Free energy of the six-state Potts ferromagnet on the square-centred square–octagon lattice

The infinite square-centred square–octagon lattice has sites A to E in each cell (x,y). The bonds are A–B, A–C, A–D, A–E(0,−1), B–C, B–D(−1,0), B–E, C–D, C–E, D–E and their translates, where a bare letter means cell 0. Each site has one of the colours a, b, c, d, e, f, and δᵢⱼ is 1 for equal colours and 0 otherwise. The Boltzmann weight has a factor 3^δᵢⱼ for each bond. Z sums these weights on a box of N sites with free boundaries. Bound p = lim (ln Z)/N, which is −βf per site.

Bounds are rounded outwards (lower ones down, upper ones up). Gaps and percentages come from the printed numbers.

Give the states a, b, c, d, e, f independent probabilities (1/50, 1/50, 9/10, 1/50, 1/50, 1/50) on every site. By Gibbs–Bogoliubov, p is at least any state's entropy plus its mean log weight, here 0.4860 + (203/125) ln 3, so p ≥ 2.2701.

Order the sites by y, then x, then letter, and write the weight as a product of one factor W per site, which depends on that site and on a few earlier ones, its shield. Summing over the last site turns its W into a number R(shield), and so on backwards, so each site multiplies Z by between min R and max R. Moving a positive factor from some sites in one W to their translates in another leaves p unchanged, and can make R more even. Each site is numbered 0, and its shield 1, 2, … is the first k of its list, but always includes those before the semicolon, with which it interacts.
A: E(0,−1); D(−1,0), E(1,−1), E(−1,0), E(2,−1), E(3,−1)
B: A, D(−1,0); E(1,−1), E(−1,0), E(2,−1), E(−2,0)
C: B, A; E(1,−1), E(−1,0), E(2,−1), E(−2,0)
D: C, A; B, E(1,−1), E(2,−1), E(−1,0)
E: D, C, B; E(−1,0), E(−2,0), E(1,−1)
Shield states are listed up to permuting the colours.

With nothing moved, only the sites that interact with site 0 matter.
A: W = 3^δ₀₁, and R = 3 + 5 = 8 always.
B: W = 3^(δ₀₁ + δ₀₂), so R(aa) = 9 + 5 = 14, R(ab) = 2×3 + 4 = 10.
C: W = 3^(δ₀₁ + δ₀₂), so R(aa) = 9 + 5 = 14, R(ab) = 2×3 + 4 = 10.
D: W = 3^(δ₀₁ + δ₀₂), so R(aa) = 9 + 5 = 14, R(ab) = 2×3 + 4 = 10.
E: W = 3^(δ₀₁ + δ₀₂ + δ₀₃), so R(aaa) = 27 + 5 = 32, R(aab) = R(aba) = R(abb) = 9 + 3 + 4 = 16, R(abc) = 3×3 + 3 = 12.
Hence 8 × 10 × 10 × 10 × 12 ≤ e^(5p) ≤ 8 × 14 × 14 × 14 × 32, and 2.294 ≤ p ≤ 2.693.

At k = 1, move factors from 1,2 of C to 0,1 of B; 1,2 of D to 0,2 of C; 2,3 of E to 0,1 of C and 1,2 of E to 0,1 of D.
A: W = 3^δ₀₁, and R = 3 + 5 = 8 always.
B: W = 3^(δ₀₁ + δ₀₂) · 2^δ₀₁, so R(aa) = 18 + 5 = 23, R(ab) = 6 + 3 + 4 = 13.
C: W = 3^(δ₀₁ + δ₀₂) · (1/2)^δ₁₂ · (8/5)^δ₀₂ · (7/5)^δ₀₁, so R(aa) = 252/25 + 5×1/2 = 629/50, R(ab) = 21/5 + 24/5 + 4 = 13.
D: W = 3^(δ₀₁ + δ₀₂) · (5/8)^δ₁₂ · (7/5)^δ₀₁, so R(aa) = 63/8 + 5×5/8 = 11, R(ab) = 21/5 + 3 + 4 = 56/5.
E: W = 3^(δ₀₁ + δ₀₂ + δ₀₃) · (5/7)^(δ₁₂ + δ₂₃), so R(aaa) = 675/49 + 5×25/49 = 800/49, R(aab) = R(abb) = 45/7 + 15/7 + 4×5/7 = 80/7, R(aba) = 9 + 3 + 4 = 16, R(abc) = 3×3 + 3 = 12.
Hence 8 × 13 × 629/50 × 11 × 80/7 ≤ e^(5p) ≤ 8 × 23 × 13 × 56/5 × 800/49, and 2.402 ≤ p ≤ 2.598.

At k = 2, move factors from 1,2 of B to 0,2 of A; 1,2 of C to 0,1 of B; 1,2 of D to 0,2 of C; 2,3 of E to 0,1 of C and 1,2 of E to 0,1 of D.
A: W = 3^δ₀₁ · (7/4)^δ₀₂, so R(aa) = 21/4 + 5 = 41/4, R(ab) = 3 + 7/4 + 4 = 35/4.
B: W = 3^(δ₀₁ + δ₀₂) · (4/7)^δ₁₂ · (21/11)^δ₀₁, so R(aa) = 108/11 + 5×4/7 = 976/77, R(ab) = 63/11 + 3 + 4 = 140/11.
C: W = 3^(δ₀₁ + δ₀₂) · (11/21)^δ₁₂ · (11/7)^δ₀₂ · (17/12)^δ₀₁, so R(aa) = 2057/196 + 5×11/21 = 7711/588, R(ab) = 17/4 + 33/7 + 4 = 363/28.
D: W = 3^(δ₀₁ + δ₀₂) · (7/11)^δ₁₂ · (17/12)^δ₀₁, so R(aa) = 357/44 + 5×7/11 = 497/44, R(ab) = 17/4 + 3 + 4 = 45/4.
E: W = 3^(δ₀₁ + δ₀₂ + δ₀₃) · (12/17)^(δ₁₂ + δ₂₃), so R(aaa) = 3888/289 + 5×144/289 = 4608/289, R(aab) = R(abb) = 108/17 + 36/17 + 4×12/17 = 192/17, R(aba) = 9 + 3 + 4 = 16, R(abc) = 3×3 + 3 = 12.
Hence 35/4 × 976/77 × 363/28 × 45/4 × 192/17 ≤ e^(5p) ≤ 41/4 × 140/11 × 7711/588 × 497/44 × 16, and 2.423 ≤ p ≤ 2.529.

At k = 3, move factors from 1,2 of B to 0,2 of A; 1,2 of C to 0,1 of B; 2,3 of D to 1,0 of B; 1,2 of D to 0,2 of C; 1,3 of D to 0,1 of C; 2,3 of E to 0,1 of C; 1,2 of E to 0,1 of D and 1,3 of E to 0,3 of D.
A: W = 3^δ₀₁ · (20/11)^δ₀₂, so R(aaa) = R(aab) = 60/11 + 5 = 115/11, R(aba) = R(abb) = R(abc) = 3 + 20/11 + 4 = 97/11.
B: W = 3^(δ₀₁ + δ₀₂) · (11/20)^δ₁₂ · (61/30)^δ₀₁ · (25/23)^δ₀₁, so R(aaa) = R(aab) = 2013/184 + 5×11/20 = 2519/184, R(aba) = R(abb) = R(abc) = 305/46 + 3 + 4 = 627/46.
C: W = 3^(δ₀₁ + δ₀₂) · (30/61)^δ₁₂ · (11/7)^δ₀₂ · (9/8)^δ₀₁ · (18/13)^δ₀₁, so R(aaa) = R(aab) = 10.8345 + 5×0.4918 ≈ 13.29, R(aba) = R(abb) = R(abc) = 4.673 + 4.714 + 4 ≈ 13.39.
D: W = 3^(δ₀₁ + δ₀₂) · (23/25)^δ₂₃ · (7/11)^δ₁₂ · (8/9)^δ₁₃ · (18/13)^(δ₀₁ + δ₀₃), so R(aaa) = 8.98 + 5×0.52 = 11.58, R(aab) = 7.930 + 0.881 + 4×0.636 ≈ 11.36, R(aba) = 5.1124 + 2.6667 + 4×0.8889 ≈ 11.33, R(abb) = 2×3.82 + 4×0.92 = 11.32, R(abc) = 4.154 + 3.000 + 1.385 + 3 ≈ 11.54.
E: W = 3^(δ₀₁ + δ₀₂ + δ₀₃) · (13/18)^(δ₁₂ + δ₁₃ + δ₂₃), so R(aaa) = 2197/216 + 5×2197/5832 = 8788/729, R(aab) = R(aba) = R(abb) = 13/2 + 13/6 + 4×13/18 = 104/9, R(abc) = 3×3 + 3 = 12.
Hence, rounding outwards, 97/11 × 627/46 × 13.29 × 11.32 × 104/9 ≤ e^(5p) ≤ 115/11 × 2519/184 × 13.39 × 11.59 × 8788/729, and 2.449 ≤ p ≤ 2.500.

Next, arbitrary moved factors are optimized for each side separately, the lower one by a local search. The upper bound is then the Markov entropy decomposition, which replaces the entropy per site by that of a site given its shield. Gaps are relative to Δ = p − 2.1580, the gain over uniformly random states, which is 0.307 at the midpoint of the best bounds.
k | shield states | p ≥ | p ≤ | gap/Δ | time
1 | 12 | 2.421 | 2.587 | 54% | 0.3 s
2 | 13 | 2.442 | 2.527 | 28% | 0.3 s
3 | 25 | 2.458 | 2.493 | 11% | 0.4 s
4 | 75 | 2.4637 | 2.4682 | 1.5% | 0.6 s
5 | 260 | 2.4641 | 2.4657 | 0.52% | 2 s
6 | 1,015 | 2.46452 | 2.46505 | 0.17% | 28 s

The Bethe approximation, 2.3671, lies 32% of Δ below the best lower bound. At k = 5, the upper bound is 2.693 with nothing moved, no better with one-site factors, 2.4704 with pairs, 2.4659 with triples and 2.4657 with four-site factors, as with all factors.

The local distribution that attains the k = 6 upper bound has, uncertified, ⟨δᵢⱼ⟩ = 0.557, against 0.812 in the product state. With the weight 3^(δᵢⱼ) changed to w^(δᵢⱼ), the bounds on p are these.
w | product state ≥ | k = 5 ≥ | k = 5 ≤
3/2 | 1.926 | 1.95389935 | 1.95389966
2 | 2.022 | 2.115116 | 2.115135
5/2 | 2.097 | 2.28437 | 2.28461
3 | 2.270 | 2.4641 | 2.4657
4 | 2.793 | 2.835 | 2.853
5 | 3.227 | 3.230 | 3.243
8 | 4.160 | 4.1601 | 4.1618